Borromean windows of AAAAB and its parts, in soft-core wells

Particles move in the three-dimensional continuum at zero total momentum, with H = Σkᵢpᵢ² + gΣxᵢⱼ v(rᵢⱼ), p = −i∇ and v(r) = 6 exp(−(r/0.4)²) − exp(−r²). Here k = ħ²/2m is 1 for A and 1 for B, and x is 0 for AA and 1 for AB. Like particles are bosons. For AAB, AAAB and AAAAB, numbered as written, bound the critical g above which H has negative spectrum. Which can be bound while none of their parts is?

Bounds are rounded outwards (lower ones down, upper ones up), which can only narrow a proved window. The table's ratios come from the printed bounds, and are also rounded outwards.

Counting nodes at zero energy shows that p² + gv first binds at g₀ ∈ [4.928, 4.9281]. So a pair binds at g₀(kᵢ + kⱼ)/x, which is in [9.856, 9.857] for AB.
If the kinetic energy T is at least Σaᵢⱼpᵢⱼ², with each pᵢⱼ conjugate to rᵢⱼ, then H ≥ 0 for g ≤ g₀ min(a/x). The naive shares (kᵢ + kⱼ)/(number of bodies − 1) drop each pair's overall motion, and Hall and Post's (kᵢ + kⱼ)(mᵢ + mⱼ)/Σm do not. Better still, take a simplex with squared edges Dᵢⱼ, put (Dⱼₗ − Dᵢₗ)/2Dᵢⱼ of each spectator's pₗ into pᵢⱼ, match T whenever pᵢ = −pⱼ and the rest vanish, and tune D until a is nearly proportional to x. Shares and their equations are exact rationals, used unrounded, and decimals of a/x are rounded down. In the other direction, a trial state has negative energy above g = ⟨T⟩/⟨−Σxv⟩.

AAB. For AB, the naive a/x = 1 gives 4.928, and Hall and Post's 4/3 gives 6.570. Edges D₁₂ = 38 and D₁₃ = 26 give p₁₂ = (p₁ − p₂)/2 and p₁₃ = (p₁ − p₃)/2 − (3/13)p₂. Matching needs
a₁₂ + (361/338) a₁₃ = 2
(1/4) a₁₂ + (725/676) a₁₃ = 2
so T = (4/363) p₁₂² + (676/363) (p₁₃² + p₂₃²). Now a/x ≥ 1.862, and nothing binds up to 9.175.

AAAB. For AB, the naive a/x = 2/3 gives 3.285, and Hall and Post's 1 gives 4.928. Edges D₁₂ = 136 and D₁₄ = 91 give p₁₂ = (p₁ − p₂)/2 and p₁₄ = (p₁ − p₄)/2 − (45/182)(p₂ + p₃). Matching needs
(3/2) a₁₂ + 1.1168 a₁₄ ≈ 2
(1/2) a₁₂ + 1.1278 a₁₄ ≈ 2
so T ≈ 0.01939 (p₁₂² + p₁₃² + p₂₃²) + 1.765 (p₁₄² + p₂₄² + p₃₄²). Now a/x ≥ 1.764, and nothing binds up to 8.692.

AAAAB. For AB, the naive a/x = 1/2 gives 2.464, and Hall and Post's 4/5 gives 3.942. Edges D₁₂ = 55 and D₁₅ = 36 give p₁₂ = (p₁ − p₂)/2 and p₁₅ = (p₁ − p₅)/2 − (19/72)(p₂ + p₃ + p₄). Matching needs
2 a₁₂ + 1.1671 a₁₅ ≈ 2
(3/4) a₁₂ + 1.1672 a₁₅ ≈ 2
so T ≈ 0.0002644 (p₁₂² + p₁₃² + p₁₄² + p₂₃² + p₂₄² + p₃₄²) + 1.713 (p₁₅² + p₂₅² + p₃₅² + p₄₅²). Now a/x ≥ 1.713, and nothing binds up to 8.441.

Sums of correlated Gaussians (their number and time in brackets) give upper bounds. The last column is the critical g relative to the g at which one of the cluster's pairs first binds, so it is at most 1.
cluster | critical g ≥ | ≤, small basis | ≤, large basis | ratio
AAB | 9.175 | 9.940 (8, 0.1 s) | 9.793 (32, 1 s) | [0.930, 0.994]
AAAB | 8.692 | 9.882 (6, 0.2 s) | 9.673 (28, 2.8 s) | [0.881, 0.982]
AAAAB | 8.441 | 9.777 (6, 1.1 s) | 9.531 (28, 24 s) | [0.856, 0.968]
AAB is bound with no bound part for 9.793 < g ≤ 9.856. AAAB has negative spectrum before any pair does, but AAB is only excluded up to 9.175, so which of them binds first is undecided. AAAAB has negative spectrum before any pair does, but AAAB is only excluded up to 8.692, so which of them binds first is undecided.